A strict-correlation bound on the ground state of three electrons hopping on 9 sites of a body-centred cubic lattice

A finite lattice model has three spin-polarized electrons, at most one per site. With coordinates in units of 1/√3, the sites are A (3,3,0), B (0,2,1), C (2,2,1), D (4,2,1), E (0,4,1), F (1,1,2), G (1,3,2), H (3,3,2), J (0,0,3). The Coulomb pair energy 60/r is rounded to w = 60, 52, 37, 31, 30, 26, 24, 23, 21, 20 at squared distances r² = 1, 4/3, 8/3, 11/3, 4, 16/3, 19/3, 20/3, 8, 9. An attraction −w to each of A, C and H (−90 on the site itself) gives the rounded site energies v = A −202, B −114, C −210, D −172, E −99, F −127, G −149, H −202, J −74. With n_i counting the particles on site i, the Hamiltonian is Ĥ = T + Σ v_i n_i + W, where W is the total repulsion and T hops with amplitude −t = −5 along the bonds AC, AD, BF, BG, CF, CG, CH, DH, EG, FJ. E₀ is its lowest eigenvalue.

Bounds are rounded outwards (lower ones down, upper ones up). Gaps come from the printed numbers.

The pair energies are
   B  C  D  E  F  G  H  J
A 31 60 60 31 30 37 52 20
B    52 26 52 60 60 31 37
C       52 37 60 60 60 30
D          23 31 31 60 21
E             31 60 31 23
F                52 37 60
G                   52 31
H                      24

Upper bounds. Without hopping, the best configuration (list of occupied sites) is ACH, with repulsion 60 + 52 + 60 = 172 and site energy −614, so E₀ ≤ −442. A trial vector from diagonalizing 84 states gives E₀ ≤ −445.364, with ⟨n⟩ = A 0.97, B 0.002, C 0.94, D 0.05, E 0.0003, F 0.03, G 0.03, H 0.97, J 0.0002 (rounding makes them total 2.99). Gaps are relative to the 3.364 that hopping gains.

Lower bounds. For any potential u, Ĥ = (T + Σ (v_i + u_i) n_i) + (W − Σ u_i n_i). The first part describes free fermions, and is at least the sum of its lowest filled levels, which are rounded down here. The second is classical, and is at least its minimum over the 84 configurations.
1. Take u = 0. The filled levels sum to −214.923 − 202.000 − 199.441 = −616.364. The classical minimum is 67, at DEJ. So E₀ ≥ −549.364 (gap 3092%).
2. Take u = −v, which leaves bare hopping. The filled levels sum to −12.808 − 7.808 − 5.000 = −25.616. The classical minimum is 172 − 614 = −442, at ACH. So E₀ ≥ −467.616 (gap 661%).
3. Take the mean field of the trial occupations, Σ_{j≠i} w_ij ⟨n_j⟩, rounded and shifted: u = (37, 39, 48, 92, 24, 50, 71, 38, 0). The filled levels sum to −170.999 − 164.491 − 156.701 = −492.191. The classical minimum is 114 − 213 = −99, at DFG. So E₀ ≥ −591.191 (gap 4335%).
4. Maximize over u, which is Kohn–Sham theory with the strictly correlated functional, and round: u = (62, 18, 76, 62, 10, 23, 40, 70, 0). The filled levels sum to −144.666 − 135.956 − 129.263 = −409.885. The classical minimum is 114 − 150 = −36, at ABH (tied with ACH, ADG, AFH, AHJ, CDE and CDH). So E₀ ≥ −445.885 (gap 15%).

Before u is rounded, mixtures of the free ground states and of the classical minima share one density, A 0.97, B 0.003, C 0.92, D 0.07, E 0.0006, F 0.03, G 0.05, H 0.95, J 0.0002 (uncertified; rounding makes them total 2.99). The determinant of the filled levels is itself a trial state, with energy at most −445.1. The gap of 0.521 has two sources: the trial vector lies 0.131 above step 4's sum of levels and 0.390 above its classical minimum. Eight of the vector's likeliest configurations are
configuration | repulsion W | Σu | W − Σu above its minimum | probability
ACH | 60 + 52 + 60 = 172 | 208 | 0 | 0.891
AGH | 37 + 52 + 52 = 141 | 172 | 5 | 0.027
AFH | 30 + 52 + 37 = 119 | 155 | 0 | 0.026
ACD | 60 + 60 + 52 = 172 | 200 | 8 | 0.024
CDH | 52 + 60 + 60 = 172 | 208 | 0 | 0.024
ABH | 31 + 52 + 31 = 114 | 150 | 0 | 0.0018
ADH | 60 + 52 + 60 = 172 | 194 | 14 | 0.0014
ADG | 60 + 37 + 31 = 128 | 164 | 0 | 0.0011

Changing the hopping, with u optimized anew and each gap relative to that hopping's gain:
t | E₀ ≥, with u = 0 | E₀ ≥, best u | E₀ ≤ | gap
1 | −547.1 | −442.1520 | −442.1334 | 14%
3 | −547.9 | −443.382 | −443.205 | 15%
5 | −549.4 | −445.885 | −445.364 | 15%
10 | −556.2 | −457.32 | −455.35 | 15%
30 | −610.3 | −531.03 | −526.16 | 5.8%
100 | −895.9 | −849.51 | −840.96 | 2.1%